Ground state of a quantum graph with one independent loop and five Dirichlet ends

The wires are AB, DE, EG, FI, IL, EO, LO of length 1; AC, DF, FH, IJ, KL, HO of length 2; AD, IK, HO, KO of length 4. On each, the Hamiltonian is −d²/dx². At an end marked O, ψ = 0. At the vertices A to L, ψ is continuous and its outgoing slopes add up to zero. Bound the lowest level λ₁.

Bounds are rounded outwards (lower ones down, upper ones up), and the tabulated energies are rounded up. Gaps come from the printed bounds.

The total length is 35, and cutting AB, AC, AD, EG or IJ would isolate a part from O, so rearrangement onto an interval with one free end gives λ₁ ≥ π²/4900 ≥ 0.00201.

The torsion function w solves −w″ = 1. Its vertex values, named after the vertices, obey Σ(own − neighbour's)/ℓ = Σℓ/2, summed over a vertex's wires, of lengths ℓ:

7A − 4B − 2C − D = 14
−2A + 2B = 1
−A + C = 2
−A + 7D − 4E − 2F = 14
−2D + 6E − 2G = 3
−D + 4F − H − 2I = 5
−2E + 2G = 1
−2F + 5H = 16
−4F + 11I − 2J − K − 4L = 16
−I + J = 2
−I + 4K − 2L = 20
−2I − K + 5L = 4

So (A, B, C, D, E, F, G, H, I, J, K, L) = (17998, 18241, 18970, 8278, 4625, 7322, 4868, 4484, 7048, 8020, 6440, 4496)/486.

wire | ℓ | w, with x from the first end | maximum | ∫w | ∫w²
AB | 1 | 8999/243 + x − x²/2 | 37.53 at B | 37.366 | 1396.3
AC | 2 | 8999/243 + 2x − x²/2 | 39.033 at C | 76.733 | 2944.7
AD | 4 | 8999/243 − 3x − x²/2 | 37.03 at A | 113.465 | 3353.3
DE | 1 | 4139/243 − 1705x/243 − x²/2 | 17.03 at D | 13.358 | 183.1
DF | 2 | 4139/243 + 4x/243 − x²/2 | 17.03 at x = 4/243 | 32.765 | 537.5
EG | 1 | 4625/486 + x − x²/2 | 10.02 at G | 9.850 | 97.0
FH | 2 | 3661/243 − 311x/162 − x²/2 | 15.07 at F | 24.959 | 317.2
FI | 1 | 3661/243 − 31x/486 − x²/2 | 15.07 at F | 14.867 | 221.1
IJ | 2 | 3524/243 + 2x − x²/2 | 16.50 at J | 31.671 | 502.2
IK | 4 | 3524/243 + 410x/243 − x²/2 | 15.93 at x = 410/243 | 60.840 | 927.3
IL | 1 | 3524/243 − 2309x/486 − x²/2 | 14.50 at I | 11.960 | 145.3
KL | 2 | 3220/243 − x − x²/2 | 13.25 at K | 23.169 | 271.1
EO | 1 | 4625/486 − 2191x/243 − x²/2 | 9.516 at E | 4.842 | 31.0
HO | 2 | 2242/243 − 878x/243 − x²/2 | 9.226 at H | 9.893 | 63.2
HO | 4 | 2242/243 − 149x/486 − x²/2 | 9.226 at H | 23.786 | 171.2
KO | 4 | 3220/243 − 319x/243 − x²/2 | 13.25 at K | 31.835 | 313.3
LO | 1 | 2248/243 − 4253x/486 − x²/2 | 9.251 at L | 4.709 | 29.3

For a positive function, the least value of −w″/w is a lower bound (Barta), so λ₁ ≥ 1/max w ≥ 0.02561. As a trial state, w gives λ₁ ≤ ∫w/∫w² ≈ 526.07/11504, at most 0.04573.

Grounding one more vertex (ψ = 0 there) gives a lowest level of at most λ₂. The new torsion function peaks at 227/16 for A, 14.53 for B, 14.73 for C, 22 for D, 31.65 for E, 63/2 for F, 35.54 for G, 37 for H, 1065/31 for I, 37.23 for J, 37.44 for K and 36.86 for L. With A grounded it has B = 1/2, C = 2, D = 2599/320, E = 3239/640, F = 1447/128, G = 3559/640, H = 2471/320, I = 195/16, J = 227/16, K = 387/32, L = 259/32 and peaks at J, so Barta gives λ₂ ≥ 0.0704.

With more digits, the energy of w is 526.067/11504.2 ≈ 0.0457283, and its variance is 35/11504.2 − 0.0457283² ≈ 0.00095129. Temple's bound is 0.0457283 − 0.00095129/(0.0704 − 0.0457283), so λ₁ ≥ 0.00717, no better than Barta's 0.02561. Each further step solves −v″ = w and replaces w by v. The table gives its energy and variance, and Temple's bound both with λ₂ ≥ 0.0704 and with λ₂ ≥ 0.0979, which an exact count of levels proves.

step | upper | variance | lower, with 0.0704 | with 0.0979 | smaller gap/upper | time so far
1 | 0.0457284 | 0.00095129 | 0.00717 | 0.02749 | 40% | <1 ms
2 | 0.037522 | 8.48×10⁻⁵ | 0.03494 | 0.03611 | 3.8% | 3 ms
3 | 0.036353 | 1.15×10⁻⁵ | 0.03601 | 0.03616 | 0.53% | 7 ms
4 | 0.0361922 | 1.57×10⁻⁶ | 0.036146 | 0.036166 | 0.072% | 9 ms